Bosons with three-body repulsion on the star lattice at fixed chemical potential: moment bootstrap

Each site of the infinite star lattice (the 3.12.12 tiling, whose triangles are joined by link bonds) holds any number of bosons, n = b†b. A site has 2 triangle bonds and 1 link bond.
H = −Σ_triangle (b_i†b_j + h.c.) − ¼ Σ_link (b_i†b_j + h.c.) + 8 Σ n_i(n_i − 1) + (16/3) Σ n_i(n_i − 1)(n_i − 2) − 22 Σ n_i.
Bound e, the lowest energy per site over all particle numbers.

Bounds and proved ranges are rounded outwards (lower ends down, upper ends up). Gaps come from the rounded bounds.

For a first lower bound, dropping (b_i − b_j)†(b_i − b_j) ≥ 0 from every bond leaves 8n(n − 1) + (16/3)n(n − 1)(n − 2) − (97/4)n on each site. For n = 0, 1, 2, … this convex function starts 0, −97/4, −65/2, 29/4, 127, so e ≥ −65/2.

Trial states give the upper bounds −28 from mean-field theory, which has n = 2; −28.274 from a product of clusters of 3 sites.

The bootstrap works with the moments of a large periodic lattice's ground state, which stays a ground state when averaged over the space group, complex conjugation and the global phase. Let 1 be a neighbour of site 0 across a triangle bond and 2 be a neighbour across a link bond, and average over the choices. Then
e = −22⟨n⟩ + 8⟨b†²b²⟩ + (16/3)⟨b†³b³⟩ − 2⟨b₀†b₁⟩ − ¼⟨b₀†b₂⟩.
Minimizing this under constraints that the ground state obeys gives a lower bound. For any operators O, the matrix ⟨O†O′⟩ is positive (positivity), and ⟨[H, O]⟩ = 0 (stationarity). As no O can lower the energy, the matrix G(O, O′) = ½⟨O†[H, O′] + O′†[H, O]⟩ is positive too (stability). For example,
G(b, b) = 22⟨n⟩ − 16⟨b†²b²⟩ − 16⟨b†³b³⟩ + 2⟨b₀†b₁⟩ + ¼⟨b₀†b₂⟩
G(b†, b†) = −22 + 10⟨n⟩ + 64⟨b†²b²⟩ + 16⟨b†³b³⟩ − 2⟨b₀†b₁⟩ − ¼⟨b₀†b₂⟩
G(n, n) = 2⟨b₀†b₁⟩ + ¼⟨b₀†b₂⟩
G(b², b²) = 28⟨b†²b²⟩ − 64⟨b†³b³⟩ − 32⟨b†⁴b⁴⟩ + 4⟨b₀†²b₀b₁⟩ + ½⟨b₀†²b₀b₂⟩
G(b†b², b†b²) = 6⟨b†²b²⟩ − 90⟨b†³b³⟩ − 96⟨b†⁴b⁴⟩ − 16⟨b†⁵b⁵⟩ + 4⟨b₀†²b₀b₁⟩ + ½⟨b₀†²b₀b₂⟩ + 2⟨b₀†³b₀²b₁⟩ + ¼⟨b₀†³b₀²b₂⟩
G(b†², b†²) = −56 + 272⟨n⟩ + 740⟨b†²b²⟩ + 320⟨b†³b³⟩ + 32⟨b†⁴b⁴⟩ − 8⟨b₀†b₁⟩ − ⟨b₀†b₂⟩ − 4⟨b₀†²b₀b₁⟩ − ½⟨b₀†²b₀b₂⟩
G(b, b†b²) = 6⟨b†²b²⟩ − 48⟨b†³b³⟩ − 16⟨b†⁴b⁴⟩ + 2⟨b₀†²b₀b₁⟩ + ¼⟨b₀†²b₀b₂⟩

The first rung is positivity for the operators 1, b₀², b₀³, and b, b† and n on site 0 and its 3 neighbours. Later rungs add stationarity and stability, which grow with the moments in use, and these groups of operators with their adjoints (not counting any that the first rung has):
hops (6 operators): b_i†b_j, n_j on bonds at site 0
far (36 operators): b within four steps
two-step (14 operators): b_i†b_k for two-step paths that contain site 0, other than the hops
cubics (32 operators): b_i, n_i b_i, n_i b_j, b_i†b_j² on the hops' bonds
pairs (13 operators): b_i², b_i b_j there
quartics (19 operators): b_i†²b_i², b_i†²b_i b_j, n_i n_j there
integers: ⟨O†(n₀ − m)(n₀ − m − 1)O′⟩ is positive, for m = 0…3 and O of degree 2 or less
Each dual certificate is checked in interval arithmetic. Its residual is controlled by a priori bounds ⟨b†ᵏbᵏ⟩ ≤ 2.6, 3.9, 4.1, 2.5, … for k = 1, 2, …, which follow from G(bᵏ, bᵏ) ≥ 0.

Each row keeps the earlier constraints. Where there was a choice, the first column shows the gap that each candidate would leave, and the best was taken. Gaps to −28.274 are relative to the size of the best trial state's hopping energy, which is 0.573.
gap if added | added | moments | largest matrix | e ≥ | gap | seconds (other candidates excluded)
– | first rung | 9 | 5 | −32.502 | 738% | 0.03
– | stationarity and stability | 20 | 5 | −32.502 | 738% | 0.02
hops 243%, far 738%, two-step 299%, cubics 161%, pairs 738%, quartics 653%, integers 734% | cubics | 67 | 20 | −29.198 | 161% | 0.04
hops 140%, far 157%, two-step 154%, pairs 161%, quartics 145%, integers 41% | integers | 74 | 20 | −28.508 | 41% | 0.09
hops 37%, far 38%, two-step 38%, pairs 41%, quartics 36% | quartics | 110 | 24 | −28.480 | 36% | 0.1
hops 21%, far 34%, two-step 34%, pairs 35% | hops | 172 | 30 | −28.392 | 21% | 0.2
far 19%, two-step 19%, pairs 20% | far | 330 | 38 | −28.384 | 19% | 0.3
two-step 18%, pairs 19% | two-step | 383 | 44 | −28.377 | 18% | 0.5
– | pairs | 394 | 44 | −28.376 | 18% | 0.5
The last rung has 31 stationarity equations. Its gap is 129% without integers, 36% without stability, 32% without hops, 27% without cubics, 23% without quartics, 19% without two-step, 19% without far and still 18% without stationarity or without pairs.

Some optimal moments of the first and last rungs follow. They are uncertified, and quantities at an optimum use their unrounded values. Extremizing a moment on the last rung, with the energy held below the best trial state's, proves a range for it. A dash marks a first-rung moment that isn't in e.
moment | first rung | last rung | proved range
⟨n⟩ | 2.02 | 1.96 | 1.86 to 2.01
⟨b†²b²⟩ | 2.05 | 1.94 | 1.74 to 2.03
⟨b₀†b₁⟩ | 2.02 | 0.47 | 0.24 to 0.72
⟨b₀†b₂⟩ | 2.02 | 0.28 | −0.01 to 0.60
⟨n₀n₁⟩ | – | 3.83 | 3.42 to 4.00
⟨b†³b³⟩ | 0.000 | 0.052 | 0.022 to 0.107
The bounds leave open whether the density is exactly 2. In all, −28.376 ≤ e ≤ −28.274. Fitted to the last rung's moments, the operator A ≈ b₀ − 1.03n₀b₀ + 1.11 Σ_triangle b_j + 0.37 Σ_link b_j − 0.21n₀ Σ_triangle b_j − 0.09n₀ Σ_link b_j − 0.58 Σ_triangle n_j b_j − 0.14 Σ_link n_j b_j has ⟨A†A⟩ = 0.0054 before rounding, against 2.0 for its first term alone, so its square is a nearly tight constraint.

With stationarity, stability, cubics, integers and quartics added, at other chemical potentials:
coefficient of Σ n | e ≥ | trial state's e | ⟨n⟩
−14 | −15.13 | −14.83 | 1.14 to 1.56
−18 | −21.17 | −20.85 | 1.44 to 1.90
−26 | −36.344 | −36.274 | 1.950 to 2.004
−30 | −44.325 | −44.274 | 1.982 to 2.005